Barta bounds for the 5fφ level of NHe⁸⁺ at R = 4

An electron in ℝ³ has H = −½Δ − 7/r_A − 2/r_B in atomic units, with A and B fixed 4 apart. With ξ = (r_A+r_B)/4 and η = (r_B−r_A)/4, 5fφ is ρ³e^(3iφ)f(ξ)g(η), in cylindrical ρ and φ, where f has one node and g has no node. We enclose its energy E without any integral.

Bounds are rounded outwards (lower ones down, upper ones up). Gaps come from the printed bounds.

For E = −(1/8)p², 2r_Ar_B(H−E) acts on fg as the sum of
X = −(ξ²−1)∂² − 8ξ∂ + p²(ξ²−1) − 36ξ and Y = −(1−η²)∂² + 8η∂ + p²(1−η²) − 20η.
X's second eigenvalue α and Y's lowest β grow with p and cancel at 5fφ, so α + β ≥ 0 at some p proves E ≥ −(1/8)p². Barta's inequality, applied between the nodes, keeps them within the ranges of Xf/f and Yg/g for trial functions with the right numbers of nodes. These ratios have poles unless Xf and Yg vanish at the nodes.

From below, take p = 3.265, t = (ξ−1)/(ξ+1) in [0,1), and f = (ξ+1)^(1.514) e^(−3.265ξ)h(t). Then Xf/f has the term (6.53×5.514 − 36)ξ ≥ 0.00642, and the rest is −15.9424 − 6.8342t − [t(1−t)²h″ + (4 − 12.032t − 5.028t²)h′]/h. Put h = (t−0.2979)exp(∫v dt) with v = ℓ + (t−0.2979)(−0.016), where ℓ ≈ 0.1040 has the least degree that makes Xf vanish at 0.2979. That makes the rest
−2.9501 − 0.0436t + 0.0775t² − 0.0515t³ + 0.0040t⁴ − 0.0003t⁵,
which runs from −2.9501 at t = 0 to −2.9640 at 1. Adding the ξ term's 0.00642, α ≥ −2.958.
Put g = exp(∫v dη) with v = 2.56 + 0.433η. Then Yg/g = 10.6602 − 20η − 10.6602η² − (1−η²)(6.9866 + 2.2170η + 0.1875η²) + 8η(2.56 + 0.433η)
= 3.6736 − 1.7370η − 0.3971η² + 2.2170η³ + 0.1875η⁴,
whose turning and end values are 2.9840 at η = −1, 4.1813 at −0.47, 2.9841 at 0.56 and 3.9440 at 1. So β ≥ 2.984, α + β ≥ 0.026, and E ≥ −(1/8)(3.265)² ≥ −1.3326. Here and below, coefficients are shown rounded, but each step and value uses the exact ones.

From above, take p = 3.254, and f = (ξ+1)^(1.531) e^(−3.254ξ)h(t). Then Xf/f has the term (6.508×5.531 − 36)ξ ≤ −0.004252, and the rest is −16.0877 − 6.9370t − [t(1−t)²h″ + (4 − 11.954t − 5.062t²)h′]/h. Put h = (t−0.2994)exp(∫v dt) with v = ℓ + (t−0.2994)(−0.019), where ℓ ≈ 0.1116 has the least degree that makes Xf vanish at 0.2994. That makes the rest
−3.1967 + 0.0252t + 0.0612t² − 0.0622t³ + 0.0052t⁴ − 0.0004t⁵,
whose turning and end values are −3.1967 at t = 0, −3.1666 at 0.89 and −3.1676 at 1. Adding the ξ term's −0.004252, α ≤ −3.170.
Put g = exp(∫v dη) with v = 2.729 + 0.163η. Then Yg/g = 10.5885 − 20η − 10.5885η² − (1−η²)(7.6104 + 0.8897η + 0.0266η²) + 8η(2.729 + 0.163η)
= 2.9781 + 0.9423η − 1.7006η² + 0.8897η³ + 0.0266η⁴,
whose turning and end values are −0.5280 at η = −1, 3.1406 at 0.41, 3.1098 at 0.81 and 3.1360 at 1. So β ≤ 3.141, α + β ≤ −0.029, and E ≤ −(1/8)(3.254)² ≤ −1.3235.

At p = 3.265, α's floor −2.958 becomes −9.92 with the node 0.2979 at 0.2879, −5.43 with the node 0.2979 at 0.3079 and −2.959 without the coefficient −0.016. At p = 3.265, β's floor 2.984 becomes −16.54 without the coefficient 2.56 and −0.48 without the coefficient 0.433. Without (ξ+1)^(1.514), Xf/f would fall like −9.88ξ and give no bound.

Tuning p, the nodes and the polynomials in the two exponents, of the listed degrees in t and η, gives these bounds on E. It starts from a fit to the finite-difference results below. The slack is how far the floors lie under α and β at the true p.
degrees | lower | upper | gap/(−E) | slack under α, β | time
1, 0 | −2.48 | −0.84 | 124% | 0.008, 23 | 60 ms
1, 1 | −1.45 | −1.31 | 11% | 0.008, 3 | 60 ms
2, 2 | −1.3314 | −1.3251 | 0.48% | 0.0008, 0.2 | 60 ms
2, 3 | −1.32703 | −1.32602 | 0.076% | 0.0008, 0.03 | 60 ms
3, 4 | −1.326191 | −1.326115 | 0.0057% | 2×10⁻⁶, 0.002 | 60 ms
4, 6 | −1.32613674 | −1.32613642 | 2.4×10⁻⁵% | <10⁻⁶, 4×10⁻⁶ | 90 ms

Finite differences, uncertified, give E ≈ −1.32614 and α = −β ≈ −3.122, with f vanishing at t ≈ 0.299. At degree 2, the best Yg/g touches its floor at −1.00 (weight 0.05) and 0.55 (weight 0.95), the weights being the Lagrange multipliers of the search for the highest floor. As a distribution these have ⟨η⟩ = 0.47 and ⟨η²⟩ = 0.34, against the true 0.49 and 0.30.